Local energies of the spin-1 Ising sawtooth chain with single-ion anisotropy and a field along x

Each cell n ∈ ℤ has spins aₙ and bₙ of length 1 (ħ = 1), and

H = Σₙ [aᶻₙbᶻₙ + bᶻₙaᶻₙ₊₁ + aᶻₙaᶻₙ₊₁ − (aᶻₙ)² − (bᶻₙ)² − 0.5 (aˣₙ + bˣₙ)].

Bound the ground-state energy per cell, e, by Barta's inequality with Jastrow functions.

Bounds are rounded outwards (lower ones down, upper ones and ⟨H⟩ up). Gaps come from the printed bounds.

No off-diagonal element in the z basis is positive. The ground state is then nonnegative, so for any ψ > 0, e is an average of the local energy Hψ/ψ per cell over configurations, and at least its minimum. For spins of length s and z component m, put ψ = φ Π √binomial(2s, s + m). A step from m to m ± 1 then contributes s ∓ m in place of a square root. A pattern lists the sites in the order a₁, b₁, a₂, … and repeats. In patterns, +, 0 and − are m = 1, 0 and −1.

For φ = 1 the local energy is 0 on ++, −1 on +0, −4 on +−, −2 on 0+, −3.5 on ++−0 and −3 on +0−0, and a search of all patterns finds nothing lower than −4.

For φ = Πₙ u^((aᶻₙ)² + (bᶻₙ)²), lowering aᶻₙ multiplies φ by u^(−2aᶻₙ + 1); lowering bᶻₙ, by u^(−2bᶻₙ + 1) (with the values before the move).

pattern | local energy | at u = 5/2
++ | 1 − u⁻¹ | 0.6000
+0 | −0.5(u⁻¹ + u) | −1.4500
+− | −3 − u⁻¹ | −3.4000
0+ | −1 − 0.5(u⁻¹ + u) | −2.4500
++−0 | −2.5 − 0.75u⁻¹ − 0.25u | −3.4250
+0−0 | −2 − 0.5(u⁻¹ + u) | −3.4500

Each piece of the local energy depends on at most three consecutive spins, so a configuration is a path through overlapping words, and the lowest is a cycle. The table shows a few, including the lowest from a search of them all, the pattern +0−0, so e ≥ −3.45.

For φ = Πₙ u^((aᶻₙ)²) v^(aᶻₙbᶻₙ + bᶻₙaᶻₙ₊₁) w^((bᶻₙ)²), lowering aᶻₙ multiplies φ by u^(−2aᶻₙ + 1) v^(−bᶻₙ₋₁ − bᶻₙ); lowering bᶻₙ, by v^(−aᶻₙ − aᶻₙ₊₁) w^(−2bᶻₙ + 1).

pattern | local energy | at u = 5/2, v = 12/13, w = 12/5
++ | 1 − 0.5(u⁻¹v⁻² + v⁻²w⁻¹) | 0.5208
+0 | −0.5u⁻¹ − 0.25(v⁻²w + v²w) | −1.4154
+− | −3 − 0.5(u⁻¹v² + v²w⁻¹) | −3.3479
0+ | −1 − 0.5w⁻¹ − 0.25(uv⁻² + uv²) | −2.4744
++−+ | −3 − 0.25(u⁻¹v⁻² + u⁻¹v²) − 0.5w⁻¹ | −3.410902
++−− | −3 − 0.5(u⁻¹ + w⁻¹) | −3.4083
+0−0 | −2 − 0.5(u⁻¹ + w) | −3.4000
+−0− | −2.5 − 0.25u⁻¹v² − 0.5vw⁻¹ − 0.125(uv⁻² + uv²) | −3.4105

With words of three spins, the search finds no cycle below the pattern ++−+, so e ≥ −3.4110.

For φ = Πₙ u^((aᶻₙ)²) v^(aᶻₙbᶻₙ + bᶻₙaᶻₙ₊₁) w^(aᶻₙaᶻₙ₊₁) t^((bᶻₙ)²), lowering aᶻₙ multiplies φ by u^(−2aᶻₙ + 1) v^(−bᶻₙ₋₁ − bᶻₙ) w^(−aᶻₙ₋₁ − aᶻₙ₊₁); lowering bᶻₙ, by v^(−aᶻₙ − aᶻₙ₊₁) t^(−2bᶻₙ + 1).

pattern | local energy | at u = 23/9, v = 12/19, w = 14/23, t = 22/9
++ | 1 − 0.5(u⁻¹v⁻²w⁻² + v⁻²t⁻¹) | −0.8366
+0 | −0.5u⁻¹w⁻² − 0.25(v⁻²t + v²t) | −2.3039
+− | −3 − 0.5(u⁻¹v²w⁻² + v²t⁻¹) | −3.2922
0+ | −1 − 0.5t⁻¹ − 0.25(uv⁻² + uv²) | −3.0611
++0+ | −0.5 − 0.25u⁻¹v⁻² − 0.5v⁻¹t⁻¹ − 0.125(uv⁻²w⁻² + uv²w²) | −3.2777
++−+ | −3 − 0.25(u⁻¹v⁻²w² + u⁻¹v²w²) − 0.5t⁻¹ | −3.3099
+−0− | −2.5 − 0.25u⁻¹v² − 0.5vt⁻¹ − 0.125(uv⁻²w² + uv²w⁻²) | −3.3088
++−++− | −3 − (1/3)(u⁻¹ + t⁻¹) − (1/6)(u⁻¹v²w² + v²t⁻¹) | −3.3036
+0−+0− | −7/3 − (1/3)(u⁻¹vw + vt⁻¹) − (1/6)(t + u) | −3.3029

With words of five spins, the search finds no cycle below the pattern ++−+, so e ≥ −3.3099.

A matrix-product state of bond dimension 32 gives e ≤ −3.2682. Each row below optimizes one factor for every product of z components of its type and of even degree. Distances count places in the order above. The factors printed above were simplified, so a row of the same type can do better. A gap is the distance to −3.2682 as a fraction of that bound's depth below the infinite-temperature energy of −4/3.

products | factors | e ≥ | gap | some lowest patterns | ⟨H⟩ in ψ | time
one site | 2 | −3.415 | 7.6% | −+, ++−−, +0−0 | −2.414 | 0.01 s
pairs, distance ≤ 1 | 4 | −3.410 | 7.3% | ++−+, +0−0, +−0− | −2.638 | 0.01 s
pairs, distance ≤ 2 | 6 | −3.304 | 1.9% | ++0+, ++−+, +−−− | −3.232 | 0.03 s
pairs, distance ≤ 3 | 8 | −3.298 | 1.5% | +−, −+, ++0++−+− | −3.234 | 0.08 s
pairs, distance ≤ 4 | 10 | −3.296 | 1.4% | +−, −+, ++−+0+−+ | not computed | 0.6 s
degree ≤ 4, distance ≤ 1 | 6 | −3.396 | 6.6% | 00, ++−+, +0−0 | −2.602 | 0.02 s
degree ≤ 4, distance ≤ 2 | 16 | −3.293 | 1.3% | ++, 0+, −0 | −3.249 | 0.1 s

So local energies and that state give −3.293 ≤ e ≤ −3.2682. The lower bound comes from the optimized factors of the row “degree ≤ 4, distance ≤ 2”, by a separate certificate that is not printed. For comparison, locally translation-invariant density matrices on four spins give e ≥ −3.2775 (0.09 s), a gap of 0.0093, which is 2.7 times narrower than the 0.0248 of local energies. Altogether, with those density matrices, −3.2775 ≤ e ≤ −3.2682.